A four-state model of the dipole moment μ_z of OF, bounded by hand

OF has a bond of 1.35 Å, with z pointing from O to F. Take the Coulomb Hamiltonian Ĥ of 9 electrons (8 more are frozen) in 8 orbitals: 1π⁴ 5σ² 2π³ of Hartree–Fock (ROHF) in cc-pVTZ, and the 3 virtual combinations with the largest summed exchange integrals with them. A is the dipole moment μ_z, Σqz over all charges q, about the centre of nuclear charge (in D).

Keep only the ROHF determinant Φ and the normalized parts 5σ² → 6σ² of ĤΦ, 5σ → 6σ of AΦ and 1π 5σ → 2π 6σ of ĤΦ. In that order, rounding defines a finite model. With rows separated by semicolons, the energy above Φ's, in 0.01 Eh, is
H = [0, 23, 0, 12; 23, 246, −2, 11; 0, −2, 142, 0; 12, 11, 0, 189],
and A = −0.461 + 0.1B, with
B = [0, 0, 38, 0; 0, 1, 38, 0; 38, 38, 0, 14; 0, 0, 14, 59].
Enclose ⟨B⟩ in the lowest eigenvector ψ of H, whose eigenvalue is E₀. Bounds are rounded outwards.

The bounds on s² and 2sΔ, and the second proof's energy U, are rounded up before they are used. Widths and the percentage come from the printed numbers.

Without its first row and column, H has Gershgorin discs that start at 246 − 2 − 11 = 233, 142 − 2 = 140 and 189 − 11 = 178. By interlacing, its second eigenvalue is at least β = 140. The discs of B give −90 ≤ B ≤ 90. A trial vector with mean energy U and variance σ² is within an angle of ψ whose sine s obeys s² ≤ σ²/(σ² + (β − U)²). If B has mean b and variance Δ² in it, splitting ψ along and across it gives b − 2sΔ − s²(b + 90) ≤ ⟨B⟩ ≤ b + 2sΔ + s²(90 − b).

Φ itself has U = b = 0, σ² = 23² + 12² = 673 and Δ² = 38² = 1444. So s² ≤ 673/(673 + 140²) ≈ 0.0332, 2sΔ ≤ 13.9, and ⟨B⟩ lies in [−17, 17].

First-order perturbation theory gives (1, −23/246, 0/142, −12/189), and 20 times that rounds to v = (20, −2, 0, −1). Then v·v = 405, Hv = (−58, −43, 4, 29) and Bv = (0, −2, 670, −59), so U = −1103/405 ≈ −2.72346, σ² = 6070/405 − U² ≈ 7.5704, b = 63/405 ≈ 0.156 and Δ² = 452385/405 − b² ≈ 1117. So s² ≤ 7.5704/(7.5704 + 142.723²) ≈ 0.000372, 2sΔ ≤ 1.29, and ⟨B⟩ lies in [−1.2, 1.5].

Correcting each entry but the first by its residual over H_ii − U gives (20, −2 + 48.4/248.7, −4/144.7, −1 − 26.3/191.7), and 5 times that rounds to v = (100, −9, 0, −6). Then v·v = 10117, Hv = (−279, 20, 18, −33) and Bv = (0, −9, 3374, −354), so U = −27882/10117 ≈ −2.755955, σ² = 79654/10117 − U² ≈ 0.27799, b = 2205/10117 ≈ 0.218 and Δ² = 11509273/10117 − b² ≈ 1138. So s² ≤ 0.27799/(0.27799 + 142.756²) ≈ 1.37×10⁻⁵, 2sΔ ≤ 0.250, and ⟨B⟩ lies in [−0.04, 0.47].

A second proof needs no gap. If H + λB − L is positive, its mean in ψ gives λ⟨B⟩ ≥ L − E₀ ≥ L − U, with U = −2.7559 from the last v. Each L is just under the lowest eigenvalue of H + λB, found numerically, at the best of 12 round λ of each sign. For λ = 0.01 and L = −2.7571 that matrix is [2.7571, 23, 0.38, 12; 23, 248.7671, −1.62, 11; 0.38, −1.62, 144.7571, 0.14; 12, 11, 0.14, 192.3471]. Eliminating from the last row up, exactly but shown rounded, leaves [2.00845, 22.31374, 0.37127; 22.31374, 248.13803, −1.62801; 0.37127, −1.62801, 144.757], then [2.0075, 22.31792; 22.31792, 248.11972], and finally 2.0075 − 22.31792²/248.11972 ≈ 5×10⁻⁵. All pivots are positive, so ⟨B⟩ ≥ (−2.7571 + 2.7559)/0.01 = −0.12.

For λ = −0.02 and L = −2.763 that matrix is [2.763, 23, −0.76, 12; 23, 248.743, −2.76, 11; −0.76, −2.76, 144.763, −0.28; 12, 11, −0.28, 190.583]. Eliminating from the last row up, exactly but shown rounded, leaves [2.00742, 22.30739, −0.74237; 22.30739, 248.10811, −2.74384; −0.74237, −2.74384, 144.76259], then [2.00362, 22.29332; 22.29332, 248.0561], and finally 2.00362 − 22.29332²/248.0561 ≈ 7×10⁻⁵. All pivots are positive, so ⟨B⟩ ≤ (−2.763 + 2.7559)/(−0.02) = 0.355.

The two intervals are about equally wide. Together they put ⟨B⟩ in [−0.04, 0.355], and this model's ⟨A⟩ in [−0.465, −0.4255] D. Diagonalization (uncertified) gives E₀ = −2.7574, a second eigenvalue of 142.0 against β = 140, and ⟨B⟩ = 0.117, of whose size the width is 338%. With all ²B₂ states of these orbitals, ⟨A⟩ would be −0.31; the bounds cover neither the truncation nor the rounding.